Bounds on the charge gap of a 12-site piece of the triangular lattice in the Hubbard model

The sites, with one orbital each, lie on a triangular grid:

         1       2   3
   4   5   6       7   8
 9  10      11  12

The 16 nearest-neighbour bonds are 2–3, 4–5–6, 7–8, 9–10, 11–12, 1–5, 1–6, 2–7, 3–7, 3–8, 4–9, 4–10, 5–10, 6–11 and 7–12. The Hamiltonian is H = −t Σ hᵢⱼ + U Σ nᵢ↑nᵢ↓, where hᵢⱼ = Σσ (c†ᵢσ cⱼσ + h.c.) hops along a bond. Here t = 1 and U = 4, so energies are in units of t.

E(N) is the lowest energy of this finite lattice model with N electrons and any spin. We bound Δ = E(13) + E(11) − 2E(12).

Bounds are rounded outwards (lower ones down, upper ones up). Differences and percentages come from the printed numbers.

The one-electron levels are −2.8852, −2.7040, −1.7587, −0.9728, 0, 0.2372, 0.5859, 1, 1.2084, 1.4785, 1.8108 and 2, so 12 free electrons close a shell below a gap of 0.3487. Site by site, the frontier orbitals are (0.20, −0.12, −0.29, 0.04, 0.31, −0.36, 0.31, −0.12, −0.36, 0.04, −0.42, 0.46) at 0.2372 and (0.56, −0.04, −0.13, −0.19, −0.34, 0.01, 0.16, −0.04, 0.63, −0.19, −0.22, 0.12) at 0.5859.

energy | N = 11 | N = 12 | N = 13 | second difference
free electrons | −16.4042 | −16.1670 | −15.5811 | 0.3487
least interaction energy | 0 | 0 | 4 | 4
best determinant found (upper bounds) | −7.871 | −6.053 | −3.086 | 1.149
Lanczos vector (upper bounds) | −9.229 | −7.177 | −4.359 | 0.766

The Lanczos vectors have spins 1/2, 0 and 1/2. To prove Δ > 0, lower bounds on E(11) and E(13) must add up to more than 2×(−7.177) = −14.354. For each N we minimize ⟨H⟩ over moments for which ⟨A†B⟩ is a positive semidefinite matrix and ⟨A†(Σnᵢ − N)⟩ = 0, averaging over the four permutations of the sites that preserve H, and verify the dual solution in interval arithmetic. For N = 11 and 13 every multiplet has a member with total Sᶻ = ½, so that is fixed too. Rung 0 draws A and B from 1, cᵢσ, nᵢ, nᵢ↑nᵢ↓, cᵢ↑cᵢ↓ and the spins Sᵢ, and each later rung adds a family, all together with adjoints, spin-rotated images and i ↔ j.

rung | added | most moments | seconds | E(11) ≥ | E(12) ≥ | E(13) ≥ | Δ ≥ | Δ ≤
0 | – | 635 | 0.5 | −16.054 | −15.191 | −11.200 | −12.900 | 16.794
1 | nᵢ↓cᵢ↑ on the 12 sites | 913 | 0.9 | −10.913 | −9.303 | −6.426 | −2.985 | 5.018
2 | Sᶻᵢcⱼ↑ + S⁻ᵢcⱼ↓ on the 16 bonds | 2202 | 8.8 | −9.890 | −7.928 | −5.214 | −0.750 | 2.268
3 | Sᶻᵢcₖ↑ + S⁻ᵢcₖ↓ on the 13 pairs i, k two bonds apart | 4014 | 48 | −9.628 | −7.649 | −5.003 | −0.277 | 1.710

No rung decides the sign of Δ, which the trial states put at 0.766. The last brackets on the three energies are 0.399, 0.472 and 0.644 wide, which makes that on Δ 1.987 wide, or 259% of the trial states' |Δ|.

Rung 2 gives these bounds when it is told less about the sector.

rung 2 with | E(11) ≥ | E(12) ≥ | E(13) ≥ | Δ ≥ | Δ ≤
no condition on Sᶻ | −9.925 | −7.928 | −5.227 | −0.798 | 2.268
only ⟨Σnᵢ⟩ = N | −9.925 | −7.928 | −5.227 | −0.798 | 2.268

These are some of the last rung's uncertified moments, with the symmetry-averaged trial states' in brackets.

moment | N = 11 | N = 12 | N = 13
⟨n₁⟩ | 0.905 (0.882) | 0.991 (0.947) | 1.083 (1.190)
⟨n₂⟩ | 0.944 (0.949) | 0.988 (0.957) | 1.098 (0.968)
⟨n₃⟩ | 0.914 (0.993) | 0.989 (1.001) | 1.068 (0.992)
⟨n₄⟩ | 0.821 (0.770) | 0.982 (1.065) | 1.082 (1.133)
⟨n₅⟩ | 0.866 (0.821) | 0.956 (0.981) | 1.049 (1.136)
⟨n₆⟩ | 0.924 (0.891) | 1.007 (0.983) | 1.081 (1.118)
⟨n₇⟩ | 0.918 (0.989) | 1.012 (1.018) | 1.077 (1.062)
Σ⟨nᵢ↑nᵢ↓⟩ | 0.951 (1.004) | 1.212 (1.164) | 1.832 (1.905)

Around other electron numbers, rung 2 gives:

N | E(N) ≥ | E(N) ≤ | Δ ≥ | trial Δ | Δ ≤
8 | −13.055 | −12.839 | – | – | –
9 | −12.521 | −12.288 | 0.083 | 0.809 | 1.275
10 | −11.438 | −10.928 | −0.555 | 0.339 | 1.359
11 | −9.890 | −9.229 | −0.908 | 0.353 | 1.675
12 | −7.928 | −7.177 | −0.750 | 0.766 | 2.268
13 | −5.214 | −4.359 | −1.224 | 0.084 | 1.794
14 | −2.014 | −1.457 | −0.676 | 0.639 | 1.753
15 | 1.624 | 2.084 | −0.558 | 0.390 | 1.310
16 | 5.624 | 6.015 | – | – | –